Delsarte–Yudin bounds for 103 particles on the sphere S² with the soft-core repulsion 1/(1 + (r/0.6)⁶)

N = 103 classical particles lie on the unit sphere in ℝ³, and r is the chord between two. The energy E sums 1/(1 + (r/0.6)⁶) over all 5253 pairs, and E₀ is its minimum. Particles may coincide.

Bounds are rounded outwards (lower ones down, upper ones up). Gaps and the slack on the trial come from the printed bounds, and shares of the slack are rounded so that they add up.

Write 1/(1 + (r/0.6)⁶) as f(t), with t = x·y = 1 − r²/2. The zonal polynomials of S² are P₁ = t, P₂ = (3t² − 1)/2, P₃ = (5t³ − 3t)/2, P₄ = (35t⁴ − 30t² + 3)/8, P₅ = (63t⁵ − 70t³ + 15t)/8, … By the addition theorem, each structure factor S_k = 1 + (2/103) Σ_pairs P_k(t) is a sum of squares. For h = Σ c_k P_k,
E = 5304.5 c₀ − 51.5 h(1) + Σ_pairs (f − h) + 51.5 Σ_(k≥1) c_k S_k,
so E₀ ≥ 5304.5 c₀ − 51.5 h(1) if h ≤ f and c₁, c₂, … ≥ 0. Numerically f = 0.108 + 0.271 P₁ + 0.323 P₂ + 0.275 P₃ + 0.173 P₄ + 0.0634 P₅ − 0.0204 P₆ − 0.0653 P₇ − 0.0744 P₈ + … The negative P₆ term rules out h = f.

Linear programs find h, and interval arithmetic proves h ≤ f. The dual optimum (uncertified) gives a particle w partners at each contact point t, and its first negative S_k shows the least degree worth trying next.
degree | t (w) with w ≥ 0.01 | f(t) | lower bound | next S_k ≤ −0.002 (k ≤ 30) | seconds
1 | −0.01 (102) | 0.006 | 29 | S₂ = −50 | 0.04
2 | −1 (25.5), 0.32 (76.5) | 0.001, 0.018 | 72 | S₃ = −55 | 0.04
3 | −0.582 (51), 0.561 (51) | 0.001, 0.064 | 173 | S₄ = −38 | 0.03
4 | −1 (11.3), −0.297 (52.2), 0.673 (38.4) | 0.001, 0.003, 0.143 | 289 | S₅ = −41 | 0.07
5 | −0.792 (26.4), −0.075 (42.7), 0.669 (29.6), 1 (3.3) | 0.001, 0.005, 0.139, 1 | 391.2 | S₆ = −18 | 0.03
7 | −1 (4.7), −0.676 (26.7), −0.035 (36.8), 0.636 (29.3), 1 (4.5) | 0.001, 0.001, 0.005, 0.108, 1 | 405.00 | S₉ = −5.7 | 0.03
9 | −0.979 (5.8), −0.659 (26.3), −0.026 (36.4), 0.639 (29.1), 1 (4.4) | 0.001, 0.001, 0.005, 0.11, 1 | 405.22 | S₁₀ = −8.9 | 0.07
12 | −1 (3.6), …, −0.166 (17), 0.058 (22), 0.643 (28.4), 1 (4.4) | 0.001, …, 0.004, 0.007, 0.114, 1 | 406.43 | S₁₉ = −1.7 | 0.08
30 | −0.996 (4), …, −0.156 (17.3), 0.062 (21.2), 0.643 (28.4), 1 (4.4) | 0.001, …, 0.004, 0.007, 0.114, 1 | 406.44 | – | 0.1

The best of 300 descents puts the particles on 20 sites, to within r = 0.02: 4 sites holding 6, 15 sites holding 5 and 1 site holding 4. Between sites t runs from −1 to 0.71. Its S_k start 0.0048, 0.0084, 0.020, 0.031, 0.080, 1.1, 4.1, 27. Its verified energy gives 406.44 ≤ E₀ ≤ 413.64. Random positions average 569.8, so the correlation energy (the amount that the upper bound saves) is 156.2. Relative to the correlation energy, the gap is 246% at degree 1, 219% at 2, 154% at 3, 80% at 4, 14% at 5, 5.5% at 7, 5.4% at 9, 4.6% at 12 and 4.6% at 30.

A short certificate is exactly
h = 0.08592 + 0.2153 P₁ + 0.2552 P₂ + 0.2178 P₃ + 0.1411 P₄ + 0.0665 P₅ + 0.0181 P₆,
with h ≤ f proved on 23 subintervals. It has h(1) = 0.99992 against f(1) = 1, so E₀ ≥ 404.26. Its slack on the trial is 9.38. From unrounded values, the S_k supply 20.1% of that, including S₃ (2.4%), S₄ (2.4%), S₅ (2.9%) and S₆ (10.6%). The table shares out the rest, assigning the trial's pairs to the nearest local minimum of f − h.
t | P₁, P₂, P₃, P₄, P₅, P₆ | f | h | pairs | share of slack
−1 | −1, 1, −1, 1, −1, 1 | 0.00073 | 0.00072 | 264 | 1.2%
−0.675 | −0.675, 0.183, 0.244, −0.425, 0.322, −0.044 | 0.00124 | 0.00106 | 1403 | 6.3%
−0.035 | −0.035, −0.498, 0.052, 0.37, −0.065, −0.304 | 0.00523 | 0.00508 | 1900 | 17.3%
0.636 | 0.636, 0.107, −0.311, −0.426, −0.239, 0.076 | 0.10788 | 0.10776 | 1470 | 54.9%
1 | 1, 1, 1, 1, 1, 1 | 1.00000 | 0.99992 | 216 | 0.2%

The same h gives E₀ ≥ 0.04296N² − 0.49996N for every N.
N | lower | trial's sites × occupancy | upper
101 | 387.73 | 8×6 + 9×5 + 2×4 | 397.30
102 | 395.9 | 11×6 + 4×5 + 4×4 | 406.6
103 | 404.26 | 4×6 + 15×5 + 1×4 | 413.64
104 | 412.65 | 2×7 + 10×6 + 6×5 | 422.26
105 | 421.1 | 7×6 + 11×5 + 2×4 | 431.9

Must particles come close? If all pairs have r ≥ r₀, h ≤ f is only needed there, and degree 30 gives E ≥ 406.71 for r₀ = 0.02, E ≥ 408.12 for r₀ = 0.05 and E ≥ 415.79 for r₀ = 0.1. The last exceeds the upper bound, so every ground state has a pair with r < 0.1.